Local energies for hard-core bosons on a triangle with three tails

The bonds ⟨ij⟩ are 1–2, 1–3, 1–4, 2–3, 2–5, 3–6. N bosons, at most one to a site, have H = Σ [V nᵢnⱼ − t(bᵢ†bⱼ + bⱼ†bᵢ)]. Enclose the lowest eigenvalue E₀ for
  (a) N = 3; t = 2; V = 3
  (b) N = 3; t = 1; V = 3
  (c) N = 3; t = 2; V = −1

Bounds are rounded outwards (lower ones down, upper ones up). Percentages come from the rounded numbers as printed.

(a) No off-diagonal element is positive, so by Perron–Frobenius some ground state is nonnegative and has every symmetry. Up to the site permutations (1 2 3)(4 5 6) and (1 2)(4 5), the amplitudes (with their weights) are ψ₁ on 111000 (1), ψ₂ on 110100 (6), ψ₃ on 110001 (3), ψ₄ on 100110 (6), ψ₅ on 100011 (3), ψ₆ on 000111 (1). The weight w counts the configurations that share an amplitude. H is symmetric for the squared norm Σ wψ², and ⟨H⟩ = Σ wψ(Hψ)/Σ wψ². On the amplitudes, H acts as
  (Hψ)₁ = 9ψ₁ − 6ψ₃
  (Hψ)₂ = 4ψ₂ − 2ψ₃ − 2ψ₄
  (Hψ)₃ = −2ψ₁ − 4ψ₂ + 3ψ₃ − 4ψ₅
  (Hψ)₄ = −2ψ₂ + ψ₄ − 2ψ₅
  (Hψ)₅ = −4ψ₃ − 4ψ₄ − 2ψ₆
  (Hψ)₆ = −6ψ₅
The row sums are 3, 0, −7, −3, −10, −6, so E₀ ≥ −10 (Gershgorin).

For any positive ψ, the lowest level is a weighted average of the entry-by-entry ratios Hψ/ψ, as the overlap of ψ with that nonnegative ground state shows. So the least ratio is a lower bound (Barta), while ⟨H⟩ is an upper bound. ψ = (2, 1, 3, 2, 5, 5) gives Hψ = (0, −6, −19, −10, −30, −30), with ratios of about 0, −6, −6.33, −5, −6, −6. The least gives E₀ ≥ −19/3 ≥ −6.3334, and ⟨H⟩ = (−36 − 171 − 120 − 450 − 150)/(4 + 6 + 27 + 24 + 75 + 25) = −927/161 ≤ −5.7577.

ψ = (2, 2, 5, 3, 8, 8) gives Hψ = (−12, −8, −29, −17, −48, −48), with ratios of about −6, −4, −5.8, −5.67, −6, −6. The least gives E₀ ≥ −6, and ⟨H⟩ = (−24 − 96 − 435 − 306 − 1152 − 384)/(4 + 24 + 75 + 54 + 192 + 64) = −2397/413 ≤ −5.8038.

ψ = (19, 15, 46, 27, 77, 79) gives Hψ = (−105, −86, −268, −157, −450, −462), with ratios of about −5.53, −5.73, −5.83, −5.81, −5.84, −5.85. The least gives E₀ ≥ −462/79 ≥ −5.8482, and ⟨H⟩ = (−1995 − 7740 − 36984 − 25434 − 103950 − 36498)/(361 + 1350 + 6348 + 4374 + 17787 + 6241) ≤ −5.8309.

Hence −5.8482 ≤ E₀ ≤ −5.8309, a gap of 0.30% of the trial energy's depth below the best unsymmetrized configuration (at 0). Numerically (uncertified) E₀ ≈ −5.8311, so the lower bound has 99% of the slack.

(b) Now
  (Hψ)₁ = 9ψ₁ − 3ψ₃
  (Hψ)₂ = 5ψ₂ − ψ₃ − ψ₄
  (Hψ)₃ = −ψ₁ − 2ψ₂ + 3ψ₃ − 2ψ₅
  (Hψ)₄ = −ψ₂ + 2ψ₄ − ψ₅
  (Hψ)₅ = −2ψ₃ − 2ψ₄ − ψ₆
  (Hψ)₆ = −3ψ₅
The row sums are 6, 3, −2, 0, −5, −3, so E₀ ≥ −5.

ψ = (1, 1, 2, 1, 3, 3) gives Hψ = (3, 2, −3, −2, −9, −9), with ratios 3, 2, −1.5, −2, −3, −3. The least gives E₀ ≥ −3, and ⟨H⟩ = (3 + 12 − 18 − 12 − 81 − 27)/(1 + 6 + 12 + 6 + 27 + 9) = −123/61 ≤ −2.0163.

ψ = (2, 2, 7, 4, 16, 19) gives Hψ = (−3, −1, −17, −10, −41, −48), with ratios of about −1.5, −0.5, −2.43, −2.5, −2.56, −2.53. The least gives E₀ ≥ −41/16 = −2.5625, and ⟨H⟩ = (−6 − 12 − 357 − 240 − 1968 − 912)/(4 + 24 + 147 + 96 + 768 + 361) = −699/280 ≤ −2.4964.

ψ = (9, 7, 31, 18, 74, 88) gives Hψ = (−12, −14, −78, −45, −186, −222), with ratios of about −1.33, −2, −2.52, −2.5, −2.51, −2.52. The least gives E₀ ≥ −111/44 ≥ −2.5228, and ⟨H⟩ = (−108 − 588 − 7254 − 4860 − 41292 − 19536)/(81 + 294 + 2883 + 1944 + 16428 + 7744) ≤ −2.5069.

Hence −2.5228 ≤ E₀ ≤ −2.5069, a gap of 0.63% of the trial energy's depth below the best unsymmetrized configuration (at 0). Numerically E₀ ≈ −2.5077, so the lower bound has 95% of the slack.

(c) Now
  (Hψ)₁ = −3ψ₁ − 6ψ₃
  (Hψ)₂ = −4ψ₂ − 2ψ₃ − 2ψ₄
  (Hψ)₃ = −2ψ₁ − 4ψ₂ − ψ₃ − 4ψ₅
  (Hψ)₄ = −2ψ₂ − 3ψ₄ − 2ψ₅
  (Hψ)₅ = −4ψ₃ − 4ψ₄ − 2ψ₆
  (Hψ)₆ = −6ψ₅
The row sums are −9, −8, −11, −7, −10, −6, so E₀ ≥ −11.

ψ = (6, 4, 6, 3, 5, 4) gives Hψ = (−54, −34, −54, −27, −44, −30), with ratios −9, −8.5, −9, −9, −8.8, −7.5. The least gives E₀ ≥ −9, and ⟨H⟩ = (−324 − 816 − 972 − 486 − 660 − 120)/(36 + 96 + 108 + 54 + 75 + 16) = −3378/385 ≤ −8.7740.

ψ = (17, 10, 16, 8, 13, 9) gives Hψ = (−147, −88, −142, −70, −114, −78), with ratios of about −8.65, −8.8, −8.875, −8.75, −8.77, −8.67. The least gives E₀ ≥ −71/8 = −8.875, and ⟨H⟩ = (−2499 − 5280 − 6816 − 3360 − 4446 − 702)/(289 + 600 + 768 + 384 + 507 + 81) ≤ −8.7877.

ψ = (80, 48, 77, 38, 62, 43) gives Hψ = (−702, −422, −677, −334, −546, −372), with ratios of about −8.775, −8.79, −8.79, −8.79, −8.81, −8.65. The least gives E₀ ≥ −273/31 ≥ −8.8065, and ⟨H⟩ = (−56160 − 121536 − 156387 − 76152 − 101556 − 15996)/(6400 + 13824 + 17787 + 8664 + 11532 + 1849) ≤ −8.7882.

Hence −8.8065 ≤ E₀ ≤ −8.7882, a gap of 0.32% of the trial energy's depth below the best unsymmetrized configuration (at −3). Numerically E₀ ≈ −8.7883, so the lower bound has over 99% of the slack.